A two-dimensional donor in a disc with a magnetic field: Temple and Lehmann bounds

In effective atomic units, H = ½(−i∇ + A)² − 1/r acts in the 2D continuum region r < 2, with ψ = 0 at r = 2. The vector potential A_φ = ½r describes a uniform field B = 1. States go as e^(imφ). Enclose E, the lowest level with m = −2. Levels are counted within that sector.

Bounds, including intermediate ones, are rounded outwards (lower ones down, upper ones up). Gaps and percentages come from the printed numbers.

If E < ρ ≤ E₂, the second level, then (H − E)(H − ρ) ≥ 0. That gives Temple's E ≥ ⟨H⟩ − variance/(ρ − ⟨H⟩) whenever ⟨H⟩ < ρ. Here ½(m/r + A_φ)² = 2/r² − 1 + 0.125r². The terms −1 + 0.125r² are at least −1. Removing the wall at r = 2 lowers every level, to the Coulomb level n = 2 + 3/2 = 7/2, so E₂ ≥ −1²/(2·3.5²) − 1 ≥ −1.041. A share 0.095 of the kinetic energy holds −1/r above its level n = 5/2, −0.08/0.095. The other 0.905 sees the empty cavity, whose second level exceeds 8.856, so E₂ ≥ 0.905·8.856 − 0.08/0.095 − 1 ≥ 6.172. The tangent 1/r ≤ (15/32)/r² + 8/15 turns the empty cavity's Bessel order 2 into 7/4. That function's second positive zero exceeds 8.073, so E₂ ≥ 8.073²/8 − 8/15 − 1 ≥ 6.613. Rounding down, take ρ = 6.6.

Put r = 2x and write the radial function as r² f(x). On 0 < x < 1,
  Hf = [−x f″ − 5f′ − (4 + 8x − 4x³)f]/(8x).
The measure is x⁵ dx, and f needs f(1) = 0. The first three basis functions are
  f₁ = 1 − x,  Hf₁ = (1/8)/x − 1/2 + x + ½x² − ½x³
  f₂ = x − x²,  Hf₂ = −(5/8)/x + 1 − ½x + x² + ½x³ − ½x⁴
  f₃ = x² − x³,  Hf₃ = −3/2 + (17/8)x − ½x² + x³ + ½x⁴ − ½x⁵
i, j | ⟨fᵢ, fⱼ⟩ | ⟨fᵢ, Hfⱼ⟩ | ⟨Hfᵢ, Hfⱼ⟩
1, 1 | 1/168 | 29/2520 | 2161/42240
1, 2 | 1/252 | 31/3465 | 676331/11531520
2, 2 | 1/360 | 73/9240 | 840529/11531520
1, 3 | 1/360 | 529/73920 | 366139/5765760
2, 3 | 1/495 | 2193/320320 | 235471/2882880
3, 3 | 1/660 | 1129/180180 | 2170669/23063040

Alone, f₁ has ⟨H⟩ = 29/15 ≈ 1.93 and variance 4.857. Subtracting 4.857/4.67 ≈ 1.04 gives E ≥ 0.89.
The 2×2 secular equation 605ε² − 6138ε + 8357 = 0 has roots 1.6203 and 8.5252 (rounded up), so E ≤ 1.6203. Lehmann's vector, which maximizes the Temple bound, is near
  f = 11f₁ − 8f₂ = 11 − 19x + 8x²,
  Hf = (51/8)/x − 27/2 + 15x − (5/2)x² − (19/2)x³ + 4x⁴,
with ⟨H⟩ = 8967/5533 ≈ 1.620640 and variance 0.04279. Subtracting 0.04279/4.979 ≈ 0.008594 gives E ≥ 1.61204.
The 3×3 secular equation ε³ − 28.3984ε² + 182.201ε − 224.815 ≈ 0 has roots 1.6193, 7.0302 and 19.749 (rounded up), so E ≤ 1.6193. Lehmann's vector is near
  f = 14f₁ − 5f₂ − 4f₃ = 14 − 19x + x² + 4x³,
  Hf = (39/8)/x − 6 + 8x + 4x² − (27/2)x³ + ½x⁴ + 2x⁵,
with ⟨H⟩ = 278606/170989 ≈ 1.62938 and variance 0.08346. Subtracting 0.08346/4.971 ≈ 0.01679 gives E ≥ 1.6125.

More polynomials close the gap, which is given relative to Δ = E₂ − E ≈ 5.32:
functions | Ritz upper | Temple with Ritz's vector | Lehmann lower | gap/Δ | seconds
1 | 2.0 | 0.8 | 0.8 | 0.23 | <0.001
2 | 1.6203 | 1.6115 | 1.6120 | 0.0016 | 0.002
3 | 1.6193 | 1.6048 | 1.6133 | 0.0011 | 0.004
4 | 1.617845 | 1.617750 | 1.617815 | 5.6e-6 | 0.006
6 | 1.61784180 | 1.61784136 | 1.61784163 | 3.2e-8 | 0.007

The lower bound that each floor gives, with three functions (the last is min Hψ/ψ for a polynomial with one node):
floor | ρ | Lehmann
free atom | −1.041 | no bound
shared kinetic energy | 6.172 | 1.61227
inverse-square tangent | 6.613 | 1.61339
local energy | 6.94 | 1.61460
At ρ = 6.6, raising the lower bound from 1.6133 to 1.61784163 closes 76% of the 3-function gap.

Local-energy bounds on the same level as the outer wall moves:
outer wall's r | lower | upper
1.4 | 4.5826 | 4.5827
1.8 | 2.2596 | 2.2597
2 | 1.6178 | 1.6179
2.6 | 0.5956 | 0.5957